8 repelling beads joined by 9 springs

Classical beads a to h move in three dimensions. Each of the springs ab, bc, bf, cd, cf, ch, de, df, fg has the energy r²/2, and each of the 28 pairs of beads adds 1/r, r being their distance. Springs can cross. Enclose the lowest energy E₀.

Bounds are rounded outwards (lower ones down, upper ones up), the best c down, and energies in other dimensions up. Gaps come from the printed bounds.

For any w > 0, 1/r ≥ m(w) − wr²/2 with m = (3/2)w^(1/3), and equality at w = 1/r³. Giving each pair a weight w leaves Σ m(w) plus a quadratic form in the positions, with the matrix Ω = L − L(w), where L is the springs' graph Laplacian and L(w) that of the weights. So Ω ⪰ 0 proves E₀ ≥ Σ m(w).

Equal weights. The degrees are 1, 3, 4, 3, 1, 4, 1, 1, and det(λ − L) = λ(λ − 2)(λ² − 4λ + 2)(λ² − 6λ + 4)². Its lowest nonzero root, 0.5858, must cover the eigenvalue 8w of L(w), so w = 0.07322 (rounded down) and E₀ ≥ 17.57.

Paths. There are 9, 11, 7, 1 pairs at graph distances D = 1, 2, 3, 4. Try w = c/D³. By Cauchy–Schwarz a pair's r² is at most D times the sum of r² along a shortest path, so it loads each spring there by c/D², shared equally among such paths. The loads, divided by c, are
ch fg: 1 + 3/4 + 3/9 = 2.0833
ab de: 1 + 2/4 + 3/9 + 1/16 = 1.8958
bc bf cd df: 1 + (5/2)/4 + 2/9 + (1/2)/16 = 1.8785
cf: 1 + 2/4 + 1/9 = 1.6111
Loads up to 1 keep Ω ⪰ 0, so c ≈ 0.4800. The unrounded c gives m ≈ 1.1745, 0.5872, 0.3915, 0.2936 and E₀ ≥ 20.06. Testing Ω directly allows c = 0.5696, for 21.24.

Free weights. E is convex in the Gram matrix of the beads, so its minimum in 7 dimensions is easy to find, and its unrounded distances give the best w, here rounded down.
pairs | D | r | w | m
ab de | 1 | 1.256 | 0.504 | 1.193717
bc bf cd df | 1 | 1.260 | 0.5 | 1.190551
cf | 1 | 1.146 | 0.664 | 1.308621
ch fg | 1 | 1.311 | 0.444 | 1.144333
ac af ce ef | 2 | 2.446 | 0.0683 | 0.613147
bd | 2 | 2.212 | 0.0924 | 0.678134
bg bh dg dh | 2 | 2.209 | 0.0928 | 0.679111
cg fh | 2 | 2.443 | 0.0685 | 0.613745
ad be | 3 | 3.455 | 0.0242 | 0.433873
ag ah eg eh | 3 | 3.065 | 0.0347 | 0.489254
gh | 3 | 3.709 | 0.0195 | 0.403741
ae | 4 | 4.684 | 0.00972 | 0.320120
Ω has the diagonal 0.256, 1.194, 1.687, 1.194, 0.256, 1.687, 0.213, 0.213, and exact elimination finds only the positive pivots 0.256, 0.233, 1.09, 1.03, 0.001, 0.004, 0.0004. So E₀ ≥ 21.3702. Weights of 14 digits (<0.01 s) give 21.376435, and with the best of 150 descents in 3D,
21.376435 ≤ E₀ ≤ 21.376436.

Relative to the upper bound, the gap is 18% with equal weights, 6.2% with paths, 0.64% with the best c and under 0.0001% with free weights. The relaxed optimum spans 3 dimensions (numerically), with Σx² = 13.4, 7.54, 0.505 along its principal axes. The best energies found in 1D (27.5758) and in 2D (21.3774) obey the same bound.